Stretching zero-point energy of ethyl hydroperoxide

Consider the 9 bonds of ethyl hydroperoxide (SMILES CCOO), with the dihedrals O–O–C–C near 175° and C–O–O–H near 120°, leaving out all other motion: 1 is C–C (1.519 Å, a = 1.75 Å⁻¹); 2 is C–O (1.416 Å, a = 2.03 Å⁻¹); 3 is O–O (1.442 Å, a = 1.95 Å⁻¹); 4 is C–H (1.108 Å, a = 1.98 Å⁻¹); 5 is C–H (1.106 Å, a = 1.97 Å⁻¹); 6 is C–H (1.101 Å, a = 1.93 Å⁻¹); 7 is C–H (1.101 Å, a = 1.92 Å⁻¹); 8 is C–H (1.101 Å, a = 1.93 Å⁻¹); 9 is O–H (0.971 Å, a = 2.36 Å⁻¹). With Δrᵢ a bond's extension and aᵢ its Morse parameter, let xᵢ = aᵢΔrᵢ ∈ ℝ, pᵢ = −i∂/∂xᵢ and yᵢ = 1 − exp(−xᵢ). Wilson's kinetic matrix and B3LYP/def2-SVP force constants, rounded and without couplings under 0.4%, give symmetric matrices g and f. In cm⁻¹, H = p·gp + y·fy, with

p·gp = 8.6p₁² + 10.1p₂² + 8.02p₃² + 71.1p₄² + 70.4p₅² + 67.5(p₆² + p₈²) + 66.8p₇² + 99p₉² − 2.9p₁p₂ − 3.5(p₁p₄ + p₁p₅) − 3.4(p₁p₆ + p₁p₈) − 3.2p₁p₇ − 2.5p₂p₃ − 3.9p₂p₄ − 3.8p₂p₅ − 1.7p₃p₉ − 3.3(p₄p₅ + p₆p₇ + p₆p₈ + p₇p₈),
y·fy = 38200y₁² + 31400y₂² + 30600y₃² + 32100y₄² + 33000y₅² + 35900y₆² + 36300y₇² + 36000y₈² + 35800y₉² + 4100y₁y₂ − 300y₁y₃ + 990(y₁y₄ + y₁y₅ + y₁y₈) + 1000y₁y₆ + 600y₁y₇ + 3100(y₂y₃ + y₂y₄) + 2900y₂y₅ + 370y₃y₄ − 600y₃y₉ + 750y₄y₅ + 320y₆y₈.

Bound its lowest eigenvalue E. All claims are about this model, not about experiment.

Bounds, including any figure marked "at least", are rounded outwards (lower ones down, upper ones up); within lower bounds, ε and d·η/2 are rounded up, and the bonds' energies down. The percentages below come from the printed numbers.

Uncoupled, each bond would be a Morse oscillator with energy √(gᵢᵢfᵢᵢ) − gᵢᵢ/4, in all 571.017 + 560.627 + 493.386 + 1492.957 + 1506.605 + 1539.804 + 1540.490 + 1541.971 + 1857.855 = 11104.712. Since |2gᵢⱼpᵢpⱼ| ≤ ε(gᵢᵢpᵢ² + gⱼⱼpⱼ²) for ε = |gᵢⱼ|/√(gᵢᵢgⱼⱼ), and likewise for f, paying for the cross terms leaves the shares (0.492, 0.56, 0.83, 0.832, 0.832, 0.879, 0.883, 0.879, 0.969) of the gᵢᵢ and (0.869, 0.794, 0.928, 0.918, 0.928, 0.981, 0.991, 0.981, 0.99) of the fᵢᵢ. So E ≥ 373.71 + 374.1 + 433.1 + 1305.5 + 1324.66 + 1430.7 + 1441.91 + 1432.71 + 1819.92 = 9936.31, and with one quantum in bond 2 the next level is at least 10676.03.

Completing a square with any vector field F(x) gives p·gp ≥ div F − F·g⁻¹F. Take F = N(y − η) for a matrix N with diagonal d, so that div F = Σdᵢ(1 − yᵢ), and put η = f⁻¹d/2. What remains is a quadratic form, and

E ≥ tr N − d·η/2 whenever f − Nᵀg⁻¹N ⪰ 0.

For N = diag(394.9, 465, 442.7, 1440.7, 1450.7, 1481.9, 1479.3, 1484, 1862.9) that matrix has the pivots 19000, 8550, 5200, 2250, 1940, 2770, 2250, 464, 3.34, and E ≥ 10502.1 − 104.45. The choice N = √(gf) makes the matrix vanish. Its trace is half the sum of the harmonic frequencies 963.4, 1071.4, 1181.6, 3007.5, 3042.7, 3056.5, 3146.2, 3155.5, 3765.6, which before their rounding is at least 11195.28. It has d = (564.18, 553.03, 492.78, 1509.22, 1522.76, 1555.98, 1556.61, 1558.14, 1882.59) and η = (0.00579, 0.00587, 0.00790, 0.0228, 0.0225, 0.0215, 0.0214, 0.0215, 0.0264), whose unrounded values give d·η/2 ≤ 114.45.

From above, take the product of exp(−bᵢ(1 − mᵢ)xᵢ + bᵢyᵢ), with b = (66.65, 55.76, 61.77, 21.25, 21.65, 23.06, 23.31, 23.09, 19.02) and means ⟨y⟩ = m = (0.00589, 0.00602, 0.00794, 0.0228, 0.0225, 0.0215, 0.0214, 0.0215, 0.0264). Its energy is 5496.28 (kinetic) + 5496.24 (variances) + 114.76 (m·fm). Ritz's method multiplies it by polynomials in y. Each distance below is to the best opposite bound, 11080.83 or 11080.94, relative to the anharmonic correction 114.45.

method | bound | distance | time
N diagonal | ≥ 10397.65 | 597% | 50 ms
N on bonds that meet (37 entries) | ≥ 11071.8 | 8.0% | 90 ms
N full (81 entries) | ≥ 11080.83 | 0.096% | 40 ms
degree 0 (1 function) | ≤ 11107.3 | 23% | 60 ms
degree 2 (55 functions) | ≤ 11081.68 | 0.74% | 70 ms
degree 4 (715 functions) | ≤ 11080.96 | 0.11% | 100 ms
degree 6 (5005 functions) | ≤ 11080.94 | 0.096% | 300 ms

Temple's inequality cannot start, since 10676.03 is 405 below the trial energy. So 11080.83 ≤ E ≤ 11080.94 for ethyl hydroperoxide, and the uncoupled value is too high by at least 23.

Forcing some entries of N to zero, and maximizing its trace again, shows what the 5 kinds of pair with the largest |NᵢⱼNⱼᵢ| are worth; the loss is the fall in the lower bound. Couplings are relative to the geometric mean of the diagonal, and the correlation of the y's is the Ritz state's.

pairs | bonds | in g | in f | correlation | loss
(1,2) | C–C, C–O | −0.156 | 0.059 | −0.110 | 58
(2,3) | C–O, O–O | −0.139 | 0.050 | −0.095 | 44
(1,7) | C–C, C–H | −0.067 | 0.008 | −0.034 | 50
(2,4) | C–O, C–H | −0.073 | 0.049 | −0.054 | 20
(1,5) | C–C, C–H | −0.071 | 0.014 | −0.037 | 53

For other masses, recalculate the full N, and the Ritz value at degree 6 with b and m adapted to the new g. A deuteron on bond 4 makes g₄₄ = 38.34 and 10685.01 ≤ E ≤ 10685.13. A deuteron on bond 5 makes g₅₅ = 37.97 and 10681.54 ≤ E ≤ 10681.66. A deuteron on bond 6 makes g₆₆ = 36.37 and 10673.33 ≤ E ≤ 10673.45. A deuteron on bond 7 makes g₇₇ = 35.99 and 10673.26 ≤ E ≤ 10673.37. A deuteron on bond 8 makes g₈₈ = 36.37 and 10672.76 ≤ E ≤ 10672.87. A deuteron on bond 9 makes g₉₉ = 52.46 and 10580.22 ≤ E ≤ 10580.33. In this model deuterium therefore prefers bond 9 (O–H), by at least 92 cm⁻¹.

Gaps and ratios use the printed bounds unless stated. Intermediate decimals and uncertified values are each rounded from full precision. The final lower bound is that of the full N, kept to eight decimals.